# A lower bound for every wave function made of electron pairs in fixed orbitals: three C–H σ bonds of methylmagnesium chloride

Methylmagnesium chloride (CH₃ClMg, SMILES C[Mg]Cl). Bond lengths in Å: C–H4, C–H5 1.09; C–H6 1.08. We keep 6 electrons in 6 localized RHF/6-31G orbitals, and freeze the other 32. Filled in the mean field: 1 = σ(C–H6), 2 = σ(C–H4), 3 = σ(C–H5). Empty: 4 = σ*(C–H4), 5 = σ*(C–H5), 6 = σ*(C–H6). Only h_pp and the Coulomb and exchange integrals are kept, as no others matter below.

H = Σ h_pq E_pq + ½ Σ (pq|rs) (E_pq E_rs − δ_qr E_ps), where E_pq = a†_p↑ a_q↑ + a†_p↓ a_q↓. It is defined by these rounded integrals, in millihartree, with h_pq = h_qp and (pq|rs) = (qp|rs) = (rs|pq). Any others are zero.
h11 = −2883, h22 = −2877, h33 = −2877, h44 = −2044, h55 = −2044, h66 = −2045
(11|11) = 671, (11|22) = 401, (11|33) = 401, (11|44) = 413, (11|55) = 413, (11|66) = 631, (22|22) = 668, (22|33) = 401, (22|44) = 629, (22|55) = 413, (22|66) = 414, (33|33) = 668, (33|44) = 413, (33|55) = 629, (33|66) = 414, (44|44) = 641, (44|55) = 424, (44|66) = 426, (55|55) = 641, (55|66) = 426, (66|66) = 642
(12|12) = 18, (13|13) = 18, (14|14) = 21, (15|15) = 21, (16|16) = 156, (23|23) = 18, (24|24) = 156, (25|25) = 21, (26|26) = 21, (34|34) = 21, (35|35) = 156, (36|36) = 21, (45|45) = 21, (46|46) = 21, (56|56) = 21

Proved bounds are rounded outwards, the gaps between them come from the printed numbers, and a number after “at most” is rounded up. Means, estimates and other approximate numbers below are rounded one at a time, so a list of them can miss its exact total in the last digit, and one that shows as zero may just be small.

Let E be the lowest energy of 6 electrons among states in which each of these orbitals is either empty or doubly occupied (seniority zero). They include perfect pairing, the antisymmetrized geminal power and pair coupled cluster in these orbitals, so a lower bound on E limits the expectation value of H in any of those wave functions.

## Pairs as hard-core bosons

Let b_p = a_p↓ a_p↑ and N_p = b_p†b_p, which is 0 or 1. The b of different orbitals commute, and b_p b_p† = 1 − N_p. On these states
H = Σ_p (2 h_pp + (pp|pp)) N_p + Σ_{p<q} (4 (pp|qq) − 2 K_pq) N_p N_q + Σ_{p<q} K_pq (b_p†b_q + b_q†b_p),
with K_pq = (pq|pq). Count departures from the mean-field state Φ by x_i = 1 − N_i for its filled orbitals and x_a = N_a for its empty ones. Then the first two sums are
D = −10563 + 1959 x1 + 1950 x2 + 1950 x3 + 1977 x4 + 1977 x5 + 1992 x6 + 1568 x1x2 + 1568 x1x3 − 1610 x1x4 − 1610 x1x5 − 2212 x1x6 + 1568 x2x3 − 2204 x2x4 − 1610 x2x5 − 1614 x2x6 − 1610 x3x4 − 2204 x3x5 − 1614 x3x6 + 1654 x4x5 + 1662 x4x6 + 1662 x5x6

## A trial state

Moving a pair from i to a raises D by some Δ. If that were the only excitation, it would have the amplitude −t, with t = K/(Δ/2 + √(Δ²/4 + K²)), and would lower the energy by K t. These are the main ones.

| i → a | K | Δ | t | K t |
| --- | --- | --- | --- | --- |
| 1 → 4 | 21 | 2326 | 0.009 | 0.2 |
| 1 → 5 | 21 | 2326 | 0.009 | 0.2 |
| 1 → 6 | 156 | 1739 | 0.089 | 13.9 |
| 2 → 4 | 156 | 1723 | 0.090 | 14.0 |
| 2 → 5 | 21 | 2317 | 0.009 | 0.2 |
| 2 → 6 | 21 | 2328 | 0.009 | 0.2 |
| 3 → 4 | 21 | 2317 | 0.009 | 0.2 |
| 3 → 5 | 156 | 1723 | 0.090 | 14.0 |
| 3 → 6 | 21 | 2328 | 0.009 | 0.2 |

Tuning the amplitudes numerically for the lowest energy gives
ψ = exp(−0.01 b4†b1 − 0.01 b5†b1 − 0.09 b6†b1 − 0.09 b4†b2 − 0.01 b5†b2 − 0.01 b6†b2 − 0.01 b4†b3 − 0.09 b5†b3 − 0.01 b6†b3) Φ.
Summing exactly over its 20 configurations gives ⟨x⟩ ≈ (0.008, 0.008, 0.008, 0.008, 0.008, 0.008). D has the mean −10519.9 and the hops −85.6, both rounded up, so E ≤ −10605.5.

## A nearly linear bound on D

The squares will need a positive multiple of each x, so first get rid of most of D's products. They are large, but they are nearly those of the square of the total charge. With y_i = −x_i and y_a = x_a, the sum Σ y is zero, so we may subtract (Σ λ_p y_p)(Σ y). That takes λ_p + λ_q from the coefficient of each y_p y_q, and λ_p from that of x_p, as x² = x. If every y_p y_q had the same coefficient, taking each λ to be half of it would remove them all. In general we tune the λ numerically for the best final bound, together with the bounds on the products that remain. That tuning allows the square of any combination of the b, or of the b†, and not only the simpler squares in the next section. Tuning the λ, with general squares and nothing rounded, reaches a lower bound of about −10606.0 (computed, not proved). With
λ = (784, 784, 784, 827, 827, 835),
D = −10563 + 1175 x1 + 1166 x2 + 1166 x3 + 1150 x4 + 1150 x5 + 1157 x6 + x1x4 + x1x5 − 593 x1x6 − 593 x2x4 + x2x5 + 5 x2x6 + x3x4 − 593 x3x5 + 5 x3x6
Keep each positive product k_ia x_i x_a whose filled and empty orbitals are joined by a hop, and drop the other positive products. Bound each negative one by its own x, using x_p (1 − x_q) ≥ 0:
−593 x1x6 ≥ −296 x1 − 297 x6, −593 x2x4 ≥ −297 x2 − 296 x4, −593 x3x5 ≥ −297 x3 − 296 x5
That leaves
D ≥ −10563 + 879 x1 + 869 x2 + 869 x3 + 854 x4 + 854 x5 + 860 x6 + x1x4 + x1x5 + x2x5 + 5 x2x6 + x3x4 + 5 x3x6

## Squares that vanish to first order

To first order in its amplitudes, a state like ψ is annihilated by B_i = b_i† + Σ_a t_ia b_a† and by B_a = b_a + Σ_i t_ia b_i. Subtract Σ z_p B_p†B_p from H. Subtract the square of b_i†b_a + t_ia too, with the weight k_ia, which uses up a kept product and costs k_ia t_ia². That removes the hop between i and a exactly if t_ia = K_ia/(z_i + z_a + k_ia). The squares of the B also contain z_p x_p + r_p (1 − x_p), where r_p = Σ_q z_q t_pq², which we round up, and the r are what lowers the bound. A hop c between two filled or two empty orbitals becomes a square when |c| (x_p + x_q) is added, so that is taken from the x too. The z should be as large as all this allows. Subtracting μ Σ y trades the filled orbitals' coefficients against the empty ones'. The numerically tuned value μ = −10 leaves room for
z = (844, 834, 834, 833, 833, 839)
B1 = b1† + (21/1678) b4† + (21/1678) b5† + (156/1683) b6†
B2 = b2† + (156/1667) b4† + (21/1668) b5† + (21/1678) b6†
B3 = b3† + (21/1668) b4† + (156/1667) b5† + (21/1678) b6†
B4 = b4 + (21/1678) b1 + (156/1667) b2 + (21/1668) b3
B5 = b5 + (21/1678) b1 + (21/1668) b2 + (156/1667) b3
B6 = b6 + (156/1683) b1 + (21/1678) b2 + (21/1678) b3

The squares' cross terms also change the hops between two filled or two empty orbitals, to c = K_pq − Σ_s z_s t_ps t_qs. The table below adds up their unrounded sizes for each orbital, and rounds up. The c are about
15.9 for 1–2, 15.9 for 1–3, 15.9 for 2–3, 18.9 for 4–5, 18.9 for 4–6, 18.9 for 5–6

| orbital | coefficient of x, with μ | z | r | sizes of its leftover hops | what is left |
| --- | --- | --- | --- | --- | --- |
| 1 | 869 | 844 | 7.47 | 31.9 | 0.57 |
| 2 | 859 | 834 | 7.56 | 31.9 | 0.66 |
| 3 | 859 | 834 | 7.56 | 31.9 | 0.66 |
| 4 | 864 | 833 | 7.57 | 37.9 | 0.67 |
| 5 | 864 | 833 | 7.57 | 37.9 | 0.67 |
| 6 | 870 | 839 | 7.52 | 37.9 | 0.62 |

No leftover is negative. The terms k t² add up to at most 0.01. Hence E ≥ −10563 − 7.47 − 7.56 − 7.56 − 7.57 − 7.57 − 7.52 − 0.01 = −10608.26.

The lower bound is at most 2.8 below the upper bound. Evaluating each nonnegative part in ψ shows where that slack lies.

| part | slack |
| --- | --- |
| the squares for the filled orbitals | 0.1 |
| the squares for the empty orbitals | 0.1 |
| the squares for the leftover hops | 2.1 |
| the squares of the b_i†b_a + t | 0.0 |
| the products that were dropped or bounded | 0.4 |
| the leftover terms in x, and rounding | 0.1 |

## Putting the other hops to work

A hop K between two filled or two empty orbitals was paid for by the plain square of b_p + b_q or its adjoint, which doesn't vanish on ψ. Use the square of B_p + B_q instead. It pays for part of the main hops as well, and should win back up to about K Σ_s (t_ps + t_qs)².

| hop | K | estimated gain |
| --- | --- | --- |
| 1–2 | 18 | 0.4 |
| 1–3 | 18 | 0.4 |
| 2–3 | 18 | 0.4 |
| 4–5 | 21 | 0.5 |
| 4–6 | 21 | 0.5 |
| 5–6 | 21 | 0.5 |

Do this for 1–2, 1–3, 2–3, 4–5, 4–6 and 5–6. So subtract Σ Z_pq B_p†B_q, where the matrix Z has z on its diagonal and these K off it, and is positive definite. The amplitudes must now solve Σ_j Z_ij t_ja + Σ_b t_ib Z_ba + k_ia t_ia = K_ia, and r_p = Σ t_pq Z_qs t_sp. With μ = −8, take
z = (874, 864, 864, 865, 865, 871)
B1 = b1† + 0.0098 b4† + 0.0098 b5† + 0.089 b6†
B2 = b2† + 0.0898 b4† + 0.0099 b5† + 0.0098 b6†
B3 = b3† + 0.0099 b4† + 0.0898 b5† + 0.0098 b6†
B4 = b4 + 0.0098 b1 + 0.0898 b2 + 0.0099 b3
B5 = b5 + 0.0098 b1 + 0.0099 b2 + 0.0898 b3
B6 = b6 + 0.089 b1 + 0.0098 b2 + 0.0098 b3

The squares' cross terms also change the hops between two filled or two empty orbitals, to c = K_pq − Z_pq − Σ t_ps Z_su t_uq. The table below adds up their unrounded sizes for each orbital, and rounds up. The c are about
−1.8 for 1–2, −1.8 for 1–3, −1.8 for 2–3, −1.8 for 4–5, −1.8 for 4–6, −1.8 for 5–6

| orbital | coefficient of x, with μ | z | r | sizes of its leftover hops | what is left |
| --- | --- | --- | --- | --- | --- |
| 1 | 871 | 874 | 7.15 | 3.7 | 0.45 |
| 2 | 861 | 864 | 7.23 | 3.7 | 0.53 |
| 3 | 861 | 864 | 7.23 | 3.7 | 0.53 |
| 4 | 862 | 865 | 7.21 | 3.6 | 0.61 |
| 5 | 862 | 865 | 7.21 | 3.6 | 0.61 |
| 6 | 868 | 871 | 7.16 | 3.6 | 0.56 |

No leftover is negative. Rounding the amplitudes leaves hops between filled and empty orbitals whose sizes add up to at most 0.47. The terms k t² add up to at most 0.01. Hence E ≥ −10563 − 7.15 − 7.23 − 7.23 − 7.21 − 7.21 − 7.16 − 0.47 − 0.01 = −10606.67.

The lower bound is at most 1.2 below the upper bound. Evaluating each nonnegative part in ψ shows where that slack lies.

| part | slack |
| --- | --- |
| the squares for the filled orbitals | 0.0 |
| the squares for the empty orbitals | 0.0 |
| the squares for the leftover hops | 0.1 |
| the squares of the b_i†b_a + t | 0.0 |
| the products that were dropped or bounded | 0.4 |
| the leftover terms in x, and rounding | 0.6 |
| rounding of the total and of the rows above | 0.1 |

## Testing a natural-orbital functional

Piris's functional PNOF7 prescribes the means of x_p x_q and b_p†b_q directly, without a wave function. Pair the orbitals as 1–6, 2–4 and 3–5, and let φ_p = √(⟨x_p⟩(1 − ⟨x_p⟩)). The two orbitals of a pair are excited together, with ⟨b_i†b_a⟩ = −φ_i. Orbitals of different pairs are excited independently, and yet have ⟨b_p†b_q⟩ = −φ_p φ_q. With ⟨x⟩ = 0.009, 0.01 and 0.01 for the pairs, which is near its minimum, and 0 for any other orbital, its energy is about −10609.1. That is below the bound, so no paired state has these means, and some part of the proof must be negative for them.

| part | value for PNOF7 |
| --- | --- |
| the squares for the filled orbitals | −1.6 |
| the squares for the empty orbitals | −1.8 |
| the squares for the leftover hops | 0.4 |
| the squares of the b_i†b_a + t | 0.0 |
| the products that were dropped or bounded | 0.0 |
| the leftover terms in x, and rounding | 0.6 |

## Result

So, rounding outwards, −10606.7 ≤ E ≤ −10605.5 is proved for this Hamiltonian. The window is 1.2 millihartree wide, against the 42.5 by which the upper bound lies below the mean-field determinant. Diagonalizing in floating point gives E ≈ −10605.7, which isn't part of the proof.

# The same method for three C–H σ bonds of methylmagnesium chloride with its C–H4, C–H5 and C–H6 bonds stretched to 1.40 Å

Methylmagnesium chloride (CH₃ClMg, SMILES C[Mg]Cl), with its C–H4, C–H5 and C–H6 bonds stretched from 1.09 to 1.40 Å. We keep 6 electrons in 6 localized RHF/6-31G orbitals, and freeze the other 32. Filled in the mean field: 1 = σ(C–H6), 2 = σ(C–H4), 3 = σ(C–H5). Empty: 4 = σ*(C–H4), 5 = σ*(C–H5), 6 = σ*(C–H6). Only h_pp and the Coulomb and exchange integrals are kept, as no others matter below.

H = Σ h_pq E_pq + ½ Σ (pq|rs) (E_pq E_rs − δ_qr E_ps), where E_pq = a†_p↑ a_q↑ + a†_p↓ a_q↓. It is defined by these rounded integrals, in millihartree, with h_pq = h_qp and (pq|rs) = (qp|rs) = (rs|pq). Any others are zero.
h11 = −2440, h22 = −2434, h33 = −2434, h44 = −1971, h55 = −1971, h66 = −1978
(11|11) = 567, (11|22) = 343, (11|33) = 343, (11|44) = 360, (11|55) = 360, (11|66) = 558, (22|22) = 563, (22|33) = 343, (22|44) = 556, (22|55) = 359, (22|66) = 361, (33|33) = 563, (33|44) = 359, (33|55) = 556, (33|66) = 361, (44|44) = 590, (44|55) = 382, (44|66) = 383, (55|55) = 590, (55|66) = 383, (66|66) = 591
(12|12) = 16, (13|13) = 16, (14|14) = 17, (15|15) = 17, (16|16) = 159, (23|23) = 16, (24|24) = 158, (25|25) = 17, (26|26) = 17, (34|34) = 17, (35|35) = 158, (36|36) = 17, (45|45) = 19, (46|46) = 20, (56|56) = 20

Let E be the lowest energy of 6 electrons among states in which each of these orbitals is either empty or doubly occupied (seniority zero).

## Pairs as hard-core bosons

On these states
H = Σ_p (2 h_pp + (pp|pp)) N_p + Σ_{p<q} (4 (pp|qq) − 2 K_pq) N_p N_q + Σ_{p<q} K_pq (b_p†b_q + b_q†b_p),
with K_pq = (pq|pq). Count departures from the mean-field state Φ by x_i = 1 − N_i for its filled orbitals and x_a = N_a for its empty ones. Then the first two sums are
D = −8903 + 1633 x1 + 1625 x2 + 1625 x3 + 1364 x4 + 1364 x5 + 1369 x6 + 1340 x1x2 + 1340 x1x3 − 1406 x1x4 − 1406 x1x5 − 1914 x1x6 + 1340 x2x3 − 1908 x2x4 − 1402 x2x5 − 1410 x2x6 − 1402 x3x4 − 1908 x3x5 − 1410 x3x6 + 1490 x4x5 + 1492 x4x6 + 1492 x5x6

## A trial state

| i → a | K | Δ | t | K t |
| --- | --- | --- | --- | --- |
| 1 → 4 | 17 | 1591 | 0.011 | 0.2 |
| 1 → 5 | 17 | 1591 | 0.011 | 0.2 |
| 1 → 6 | 159 | 1088 | 0.1431 | 22.8 |
| 2 → 4 | 158 | 1081 | 0.143 | 22.6 |
| 2 → 5 | 17 | 1587 | 0.011 | 0.2 |
| 2 → 6 | 17 | 1584 | 0.011 | 0.2 |
| 3 → 4 | 17 | 1587 | 0.011 | 0.2 |
| 3 → 5 | 158 | 1081 | 0.143 | 22.6 |
| 3 → 6 | 17 | 1584 | 0.011 | 0.2 |

Tuning the amplitudes numerically for the lowest energy gives
ψ = exp(−0.01 b4†b1 − 0.01 b5†b1 − 0.14 b6†b1 − 0.14 b4†b2 − 0.01 b5†b2 − 0.01 b6†b2 − 0.01 b4†b3 − 0.14 b5†b3 − 0.01 b6†b3) Φ.
Summing exactly over its 20 configurations gives ⟨x⟩ ≈ (0.019, 0.019, 0.019, 0.019, 0.019, 0.019). D has the mean −8839.58 and the hops −131.83, both rounded up, so E ≤ −8971.4.

## A nearly linear bound on D

With y_i = −x_i and y_a = x_a, the sum Σ y is zero, so we may subtract (Σ λ_p y_p)(Σ y). Tuning the λ, with general squares and nothing rounded, reaches a lower bound of about −8971.8 (computed, not proved). With
λ = (670, 670, 670, 745, 745, 747),
D = −8903 + 963 x1 + 955 x2 + 955 x3 + 619 x4 + 619 x5 + 622 x6 + 9 x1x4 + 9 x1x5 − 497 x1x6 − 493 x2x4 + 13 x2x5 + 7 x2x6 + 13 x3x4 − 493 x3x5 + 7 x3x6
Keep each positive product k_ia x_i x_a whose filled and empty orbitals are joined by a hop, and drop the other positive products. Bound each negative one by its own x, using x_p (1 − x_q) ≥ 0:
−497 x1x6 ≥ −250 x1 − 247 x6, −493 x2x4 ≥ −245 x2 − 248 x4, −493 x3x5 ≥ −245 x3 − 248 x5
That leaves
D ≥ −8903 + 713 x1 + 710 x2 + 710 x3 + 371 x4 + 371 x5 + 375 x6 + 9 x1x4 + 9 x1x5 + 13 x2x5 + 7 x2x6 + 13 x3x4 + 7 x3x6

## Squares that vanish to first order

Subtract Σ z_p B_p†B_p from H. Subtract the square of b_i†b_a + t_ia too, with the weight k_ia, which uses up a kept product and costs k_ia t_ia². That removes the hop between i and a exactly if t_ia = K_ia/(z_i + z_a + k_ia). The numerically tuned value μ = −173 leaves room for
z = (525, 522, 522, 522, 522, 525)
B1 = b1† + (17/1056) b4† + (17/1056) b5† + (159/1050) b6†
B2 = b2† + (158/1044) b4† + (17/1057) b5† + (17/1054) b6†
B3 = b3† + (17/1057) b4† + (158/1044) b5† + (17/1054) b6†
B4 = b4 + (17/1056) b1 + (158/1044) b2 + (17/1057) b3
B5 = b5 + (17/1056) b1 + (17/1057) b2 + (158/1044) b3
B6 = b6 + (159/1050) b1 + (17/1054) b2 + (17/1054) b3

The squares' cross terms also change the hops between two filled or two empty orbitals, to c = K_pq − Σ_s z_s t_ps t_qs. The table below adds up their unrounded sizes for each orbital, and rounds up. The c are about
13.3 for 1–2, 13.3 for 1–3, 13.3 for 2–3, 16.3 for 4–5, 17.3 for 4–6, 17.3 for 5–6

| orbital | coefficient of x, with μ | z | r | sizes of its leftover hops | what is left |
| --- | --- | --- | --- | --- | --- |
| 1 | 540 | 525 | 12.31 | 26.7 | 0.61 |
| 2 | 537 | 522 | 12.23 | 26.7 | 0.53 |
| 3 | 537 | 522 | 12.23 | 26.7 | 0.53 |
| 4 | 544 | 522 | 12.23 | 33.7 | 0.53 |
| 5 | 544 | 522 | 12.23 | 33.7 | 0.53 |
| 6 | 548 | 525 | 12.32 | 34.7 | 0.62 |

No leftover is negative. The terms k t² add up to at most 0.02. Hence E ≥ −8903 − 12.31 − 12.23 − 12.23 − 12.23 − 12.23 − 12.32 − 0.02 = −8976.57.

The lower bound is at most 5.2 below the upper bound.

| part | slack |
| --- | --- |
| the squares for the filled orbitals | 0.4 |
| the squares for the empty orbitals | 0.4 |
| the squares for the leftover hops | 4.0 |
| the squares of the b_i†b_a + t | 0.0 |
| the products that were dropped or bounded | 0.3 |
| the leftover terms in x, and rounding | 0.1 |

## Putting the other hops to work

A hop K between two filled or two empty orbitals was paid for by the plain square of b_p + b_q or its adjoint, which doesn't vanish on ψ. Use the square of B_p + B_q instead.

| hop | K | estimated gain |
| --- | --- | --- |
| 1–2 | 16 | 0.9 |
| 1–3 | 16 | 0.9 |
| 2–3 | 16 | 0.9 |
| 4–5 | 19 | 1.1 |
| 4–6 | 20 | 1.1 |
| 5–6 | 20 | 1.1 |

Do this for 1–2, 1–3, 2–3, 4–5, 4–6 and 5–6. So subtract Σ Z_pq B_p†B_q, where the matrix Z has z on its diagonal and these K off it, and is positive definite. The amplitudes must now solve Σ_j Z_ij t_ja + Σ_b t_ib Z_ba + k_ia t_ia = K_ia, and r_p = Σ t_pq Z_qs t_sp. With μ = −170, take
z = (549, 546, 546, 548, 548, 552)
B1 = b1† + 0.0104 b4† + 0.0104 b5† + 0.1437 b6†
B2 = b2† + 0.1437 b4† + 0.0105 b5† + 0.0104 b6†
B3 = b3† + 0.0105 b4† + 0.1437 b5† + 0.0104 b6†
B4 = b4 + 0.0104 b1 + 0.1437 b2 + 0.0105 b3
B5 = b5 + 0.0104 b1 + 0.0105 b2 + 0.1437 b3
B6 = b6 + 0.1437 b1 + 0.0104 b2 + 0.0104 b3

The squares' cross terms also change the hops between two filled or two empty orbitals, to c = K_pq − Z_pq − Σ t_ps Z_su t_uq. The table below adds up their unrounded sizes for each orbital, and rounds up. The c are about
−2.2 for 1–2, −2.2 for 1–3, −2.2 for 2–3, −2.1 for 4–5, −2.1 for 4–6, −2.1 for 5–6

| orbital | coefficient of x, with μ | z | r | sizes of its leftover hops | what is left |
| --- | --- | --- | --- | --- | --- |
| 1 | 543 | 549 | 11.65 | 4.4 | 1.25 |
| 2 | 540 | 546 | 11.56 | 4.4 | 1.16 |
| 3 | 540 | 546 | 11.56 | 4.4 | 1.16 |
| 4 | 541 | 548 | 11.5 | 4.2 | 0.3 |
| 5 | 541 | 548 | 11.5 | 4.2 | 0.3 |
| 6 | 545 | 552 | 11.56 | 4.2 | 0.36 |

No leftover is negative. Rounding the amplitudes leaves hops between filled and empty orbitals whose sizes add up to at most 0.36. The terms k t² add up to at most 0.01. Hence E ≥ −8903 − 11.65 − 11.56 − 11.56 − 11.5 − 11.5 − 11.56 − 0.36 − 0.01 = −8972.7.

The lower bound is at most 1.3 below the upper bound.

| part | slack |
| --- | --- |
| the squares for the filled orbitals | 0.0 |
| the squares for the empty orbitals | 0.1 |
| the squares for the leftover hops | 0.4 |
| the squares of the b_i†b_a + t | 0.0 |
| the products that were dropped or bounded | 0.3 |
| the leftover terms in x, and rounding | 0.5 |

## Testing a natural-orbital functional

Piris's functional PNOF7 prescribes the means of x_p x_q and b_p†b_q directly, without a wave function. Pair the orbitals as 1–6, 2–4 and 3–5, and let φ_p = √(⟨x_p⟩(1 − ⟨x_p⟩)). With ⟨x⟩ = 0.026, 0.026 and 0.026 for the pairs, which is near its minimum, and 0 for any other orbital, its energy is about −8980.2. That is below the bound, so no paired state has these means, and some part of the proof must be negative for them.

| part | value for PNOF7 |
| --- | --- |
| the squares for the filled orbitals | −4.3 |
| the squares for the empty orbitals | −5.0 |
| the squares for the leftover hops | 1.3 |
| the squares of the b_i†b_a + t | 0.0 |
| the products that were dropped or bounded | 0.0 |
| the leftover terms in x, and rounding | 0.5 |

## Result

So −8972.7 ≤ E ≤ −8971.4 is proved for this Hamiltonian. The window is 1.3 millihartree wide, against the 68.4 by which the upper bound lies below the mean-field determinant. Diagonalizing in floating point gives E ≈ −8971.5, which isn't part of the proof.

# The same method for three C–H σ bonds of methylmagnesium chloride with its C–H4, C–H5 and C–H6 bonds stretched to 2.25 Å

Methylmagnesium chloride (CH₃ClMg, SMILES C[Mg]Cl), with its C–H4, C–H5 and C–H6 bonds stretched from 1.09 to 2.25 Å. We keep 6 electrons in 6 localized RHF/6-31G orbitals, and freeze the other 32. Filled in the mean field: 1 = σ(C–H6), 2 = σ(C–H4), 3 = σ(C–H5). Empty: 4 = σ*(C–H4), 5 = σ*(C–H5), 6 = σ*(C–H6). Only h_pp and the Coulomb and exchange integrals are kept, as no others matter below.

H = Σ h_pq E_pq + ½ Σ (pq|rs) (E_pq E_rs − δ_qr E_ps), where E_pq = a†_p↑ a_q↑ + a†_p↓ a_q↓. It is defined by these rounded integrals, in millihartree, with h_pq = h_qp and (pq|rs) = (qp|rs) = (rs|pq). Any others are zero.
h11 = −1737, h22 = −1734, h33 = −1734, h44 = −1696, h55 = −1696, h66 = −1718
(11|11) = 408, (11|22) = 246, (11|33) = 246, (11|44) = 274, (11|55) = 274, (11|66) = 425, (22|22) = 401, (22|33) = 249, (22|44) = 423, (22|55) = 276, (22|66) = 281, (33|33) = 401, (33|44) = 276, (33|55) = 423, (33|66) = 281, (44|44) = 478, (44|55) = 318, (44|66) = 327, (55|55) = 478, (55|66) = 327, (66|66) = 483
(12|12) = 10, (13|13) = 10, (14|14) = 12, (15|15) = 12, (16|16) = 159, (23|23) = 10, (24|24) = 161, (25|25) = 11, (26|26) = 11, (34|34) = 11, (35|35) = 161, (36|36) = 11, (45|45) = 18, (46|46) = 18, (56|56) = 18

Let E be the lowest energy of 6 electrons among states in which each of these orbitals is either empty or doubly occupied (seniority zero).

## Pairs as hard-core bosons

On these states
H = Σ_p (2 h_pp + (pp|pp)) N_p + Σ_{p<q} (4 (pp|qq) − 2 K_pq) N_p N_q + Σ_{p<q} K_pq (b_p†b_q + b_q†b_p),
with K_pq = (pq|pq). Count departures from the mean-field state Φ by x_i = 1 − N_i for its filled orbitals and x_a = N_a for its empty ones. Then the first two sums are
D = −6296 + 1138 x1 + 1127 x2 + 1127 x3 + 610 x4 + 610 x5 + 633 x6 + 964 x1x2 + 964 x1x3 − 1072 x1x4 − 1072 x1x5 − 1382 x1x6 + 976 x2x3 − 1370 x2x4 − 1082 x2x5 − 1102 x2x6 − 1082 x3x4 − 1370 x3x5 − 1102 x3x6 + 1236 x4x5 + 1272 x4x6 + 1272 x5x6

## A trial state

| i → a | K | Δ | t | K t |
| --- | --- | --- | --- | --- |
| 1 → 4 | 12 | 676 | 0.018 | 0.2 |
| 1 → 5 | 12 | 676 | 0.018 | 0.2 |
| 1 → 6 | 159 | 389 | 0.3567 | 56.7 |
| 2 → 4 | 161 | 367 | 0.3765 | 60.6 |
| 2 → 5 | 11 | 655 | 0.017 | 0.2 |
| 2 → 6 | 11 | 658 | 0.017 | 0.2 |
| 3 → 4 | 11 | 655 | 0.017 | 0.2 |
| 3 → 5 | 161 | 367 | 0.3765 | 60.6 |
| 3 → 6 | 11 | 658 | 0.017 | 0.2 |

Tuning the amplitudes numerically for the lowest energy gives
ψ = exp(−0.35 b6†b1 − 0.37 b4†b2 − 0.37 b5†b3) Φ.
Summing exactly over its 8 configurations gives ⟨x⟩ ≈ (0.109, 0.120, 0.120, 0.120, 0.120, 0.109). D has the mean −6162.8 and the hops −308.7, both rounded up, so E ≤ −6471.5.

## A nearly linear bound on D

With y_i = −x_i and y_a = x_a, the sum Σ y is zero, so we may subtract (Σ λ_p y_p)(Σ y). Tuning the λ, with general squares and nothing rounded, reaches a lower bound of about −6474.0 (computed, not proved). With
λ = (476, 488, 488, 618, 618, 654),
D = −6296 + 662 x1 + 639 x2 + 639 x3 − 8 x4 − 8 x5 − 21 x6 + 22 x1x4 + 22 x1x5 − 252 x1x6 − 264 x2x4 + 24 x2x5 + 40 x2x6 + 24 x3x4 − 264 x3x5 + 40 x3x6
Keep each positive product k_ia x_i x_a whose filled and empty orbitals are joined by a hop, and drop the other positive products. Bound each negative one by its own x, using x_p (1 − x_q) ≥ 0:
−252 x1x6 ≥ −131 x1 − 121 x6, −264 x2x4 ≥ −129 x2 − 135 x4, −264 x3x5 ≥ −129 x3 − 135 x5
That leaves
D ≥ −6296 + 531 x1 + 510 x2 + 510 x3 − 143 x4 − 143 x5 − 142 x6 + 22 x1x4 + 22 x1x5 + 24 x2x5 + 40 x2x6 + 24 x3x4 + 40 x3x6

## Squares that vanish to first order

Subtract Σ z_p B_p†B_p from H. Subtract the square of b_i†b_a + t_ia too, with the weight k_ia, which uses up a kept product and costs k_ia t_ia². That removes the hop between i and a exactly if t_ia = K_ia/(z_i + z_a + k_ia). The numerically tuned value μ = −334 leaves room for
z = (214, 197, 197, 196, 196, 196)
B1 = b1† + (12/432) b4† + (12/432) b5† + (159/410) b6†
B2 = b2† + (161/393) b4† + (11/417) b5† + (11/433) b6†
B3 = b3† + (11/417) b4† + (161/393) b5† + (11/433) b6†
B4 = b4 + (12/432) b1 + (161/393) b2 + (11/417) b3
B5 = b5 + (12/432) b1 + (11/417) b2 + (161/393) b3
B6 = b6 + (159/410) b1 + (11/433) b2 + (11/433) b3

The squares' cross terms also change the hops between two filled or two empty orbitals, to c = K_pq − Σ_s z_s t_ps t_qs. The table below adds up their unrounded sizes for each orbital, and rounds up. The c are about
5.7 for 1–2, 5.7 for 1–3, 5.6 for 2–3, 13.6 for 4–5, 13.5 for 4–6, 13.5 for 5–6

| orbital | coefficient of x, with μ | z | r | sizes of its leftover hops | what is left |
| --- | --- | --- | --- | --- | --- |
| 1 | 197 | 214 | 29.78 | 11.4 | 1.38 |
| 2 | 176 | 197 | 33.16 | 11.4 | 0.76 |
| 3 | 176 | 197 | 33.16 | 11.4 | 0.76 |
| 4 | 191 | 196 | 33.37 | 27.1 | 1.27 |
| 5 | 191 | 196 | 33.37 | 27.1 | 1.27 |
| 6 | 192 | 196 | 32.44 | 27.1 | 1.34 |

No leftover is negative. The terms k t² add up to at most 0.12. Hence E ≥ −6296 − 29.78 − 33.16 − 33.16 − 33.37 − 33.37 − 32.44 − 0.12 = −6491.4.

The lower bound is at most 19.9 below the upper bound.

| part | slack |
| --- | --- |
| the squares for the filled orbitals | 1.6 |
| the squares for the empty orbitals | 1.5 |
| the squares for the leftover hops | 13.4 |
| the squares of the b_i†b_a + t | 2.4 |
| the products that were dropped or bounded | 0.0 |
| the leftover terms in x, and rounding | 0.8 |
| rounding of the total and of the rows above | 0.2 |

## Putting the other hops to work

A hop K between two filled or two empty orbitals was paid for by the plain square of b_p + b_q or its adjoint, which doesn't vanish on ψ. Use the square of B_p + B_q instead.

| hop | K | estimated gain |
| --- | --- | --- |
| 1–2 | 10 | 3.7 |
| 1–3 | 10 | 3.7 |
| 2–3 | 10 | 3.8 |
| 4–5 | 18 | 6.9 |
| 4–6 | 18 | 6.6 |
| 5–6 | 18 | 6.6 |

Do this for 1–2, 1–3, 2–3, 4–5, 4–6 and 5–6. So subtract Σ Z_pq B_p†B_q, where the matrix Z has z on its diagonal and these K off it, and is positive definite. The amplitudes must now solve Σ_j Z_ij t_ja + Σ_b t_ib Z_ba + k_ia t_ia = K_ia, and r_p = Σ t_pq Z_qs t_sp. With μ = −327, take
z = (225, 208, 208, 211, 211, 211)
B1 = b1† + 0.0034 b4† + 0.0034 b5† + 0.3644 b6†
B2 = b2† + 0.3841 b4† + 0.0004 b5† + 0.0009 b6†
B3 = b3† + 0.0004 b4† + 0.3841 b5† + 0.0009 b6†
B4 = b4 + 0.0034 b1 + 0.3841 b2 + 0.0004 b3
B5 = b5 + 0.0034 b1 + 0.0004 b2 + 0.3841 b3
B6 = b6 + 0.3644 b1 + 0.0009 b2 + 0.0009 b3

The squares' cross terms also change the hops between two filled or two empty orbitals, to c = K_pq − Z_pq − Σ t_ps Z_su t_uq. The table below adds up their unrounded sizes for each orbital, and rounds up. The c are about
−2.9 for 1–2, −2.9 for 1–3, −2.7 for 2–3, −1.6 for 4–5, −1.8 for 4–6, −1.8 for 5–6

| orbital | coefficient of x, with μ | z | r | sizes of its leftover hops | what is left |
| --- | --- | --- | --- | --- | --- |
| 1 | 204 | 225 | 28.12 | 5.8 | 1.32 |
| 2 | 183 | 208 | 31.15 | 5.7 | 0.45 |
| 3 | 183 | 208 | 31.15 | 5.7 | 0.45 |
| 4 | 184 | 211 | 30.72 | 3.4 | 0.32 |
| 5 | 184 | 211 | 30.72 | 3.4 | 0.32 |
| 6 | 185 | 211 | 29.9 | 3.6 | 0.3 |

No leftover is negative. Rounding the amplitudes leaves hops between filled and empty orbitals whose sizes add up to at most 0.13. The terms k t² add up to at most 0.01. Hence E ≥ −6296 − 28.12 − 31.15 − 31.15 − 30.72 − 30.72 − 29.9 − 0.13 − 0.01 = −6477.9.

The lower bound is at most 6.4 below the upper bound.

| part | slack |
| --- | --- |
| the squares for the filled orbitals | 0.1 |
| the squares for the empty orbitals | 0.1 |
| the squares for the leftover hops | 3.2 |
| the squares of the b_i†b_a + t | 2.3 |
| the products that were dropped or bounded | 0.0 |
| the leftover terms in x, and rounding | 0.6 |
| rounding of the total and of the rows above | 0.1 |

## Testing a natural-orbital functional

Piris's functional PNOF7 prescribes the means of x_p x_q and b_p†b_q directly, without a wave function. Pair the orbitals as 1–6, 2–4 and 3–5, and let φ_p = √(⟨x_p⟩(1 − ⟨x_p⟩)). With ⟨x⟩ = 0.139, 0.151 and 0.151 for the pairs, which is near its minimum, and 0 for any other orbital, its energy is about −6506.1. That is below the bound, so no paired state has these means, and some part of the proof must be negative for them.

| part | value for PNOF7 |
| --- | --- |
| the squares for the filled orbitals | −14.2 |
| the squares for the empty orbitals | −25.7 |
| the squares for the leftover hops | 7.4 |
| the squares of the b_i†b_a + t | 3.6 |
| the products that were dropped or bounded | 0.0 |
| the leftover terms in x, and rounding | 0.7 |

## Result

So −6477.9 ≤ E ≤ −6471.5 is proved for this Hamiltonian. The window is 6.4 millihartree wide, against the 175.5 by which the upper bound lies below the mean-field determinant. Diagonalizing in floating point gives E ≈ −6471.7, which isn't part of the proof.